Is there a bond in the 4fδ state of BeHe⁵⁺?

An electron in ℝ³ has H = −½Δ − 4/r_A − 2/r_B in atomic units, with A and B fixed R apart. In ξ = (r_A+r_B)/R and η = (r_B−r_A)/R, the level that becomes 4f in the united atom, 4fδ, has axial angular momentum m = 2, no node in ξ and one node in η. With its energy E(R), does W = E + 8/R have a well, or dip under its limit at infinite R?

Bounds are rounded outwards (lower ones down, upper ones up), with distances after "good to" rounded up. The percentage and the limit on t come from the printed numbers, and are rounded down.

3dδ and 4fδ never cross, so at large R they end at −8/9 (n = 3 on A) and −1/2 (n = 4 on A), 4fδ with parabolic numbers n₁ = 0, n₂ = 1. There W ≈ −1/2 + 6/R − 3/R² + 9/R³ (uncertified), which repels at long range through the charges 2 and 3 of the fragments.

With E = −2p²/R², 2r_Ar_B(H−E) is the sum of X = −∂(ξ²−1)∂ + 4/(ξ²−1) + p²(ξ²−1) − 6Rξ on ξ > 1 and Y = −∂(1−η²)∂ + 4/(1−η²) + p²(1−η²) − 2Rη on |η| < 1. X's lowest eigenvalue α and Y's second β grow with p and cancel at the level, so 4fδ lies above a trial energy exactly when α + β > 0 there. On Laguerre and Legendre series, X and Y are diagonal plus a sum of squares. Dropping the squares beyond a cut gives exact floors under α and β, and zeroing the coefficients beyond it gives ceilings. At R = 14, cuts at N Laguerre and L Legendre terms give:
N | L | W ≥ | W ≤ | above −1/2?
2 | 3 | −1.605 | 0.055 | undecided
2 | 5 | −0.621 | −0.019 | undecided
2 | 7 | −0.203 | −0.069 | yes
2 | 9 | −0.099 | −0.082 | yes
2 | 11 | −0.087 | −0.083 | yes

By the virial theorem the product RE falls as R grows, with slope −⟨−½Δ⟩. So a floor under E at R keeps W ≥ −1/2 inwards as far as (RE + 8)/(−1/2). From R = 80:
E(80) ≥ −0.526, so RW ≥ 80×(−0.526) + 8 = −34.08, good to 69.
E(69) ≥ −0.53, so RW ≥ 69×(−0.53) + 8 = −28.57, good to 58.
E(58) ≥ −0.536, so RW ≥ 58×(−0.536) + 8 = −23.088, good to 47.
E(47) ≥ −0.544, so RW ≥ 47×(−0.544) + 8 = −17.568, good to 36.
E(36) ≥ −0.558, so RW ≥ 36×(−0.558) + 8 = −12.088, good to 25.
E(25) ≥ −0.585, so RW ≥ 25×(−0.585) + 8 = −6.625, good to 14.
E(14) ≥ −0.656, so RW ≥ 14×(−0.656) + 8 = −1.184, good to 3.
E(3) ≥ −1.07, so RW ≥ 3×(−1.07) + 8 = 4.79, which isn't negative.
These 8 steps (60 ms) prove W ≥ −1/2 for all R ≤ 80. They exclude neither a well above −1/2 nor one beyond 80. The 6/R alone would allow steps of 6/(1/2) ≈ 12; the first is 11, and the shortest but the last 11.

At R = 14, E ≤ −0.6555 lies at least 0.155 under −1/2, which is at least 27.1% of the repulsion 8/14. Multiplying both charges by t and dividing R by t multiplies E by t² and the repulsion by t³, so 4fδ would dip under its limit for t < 0.271.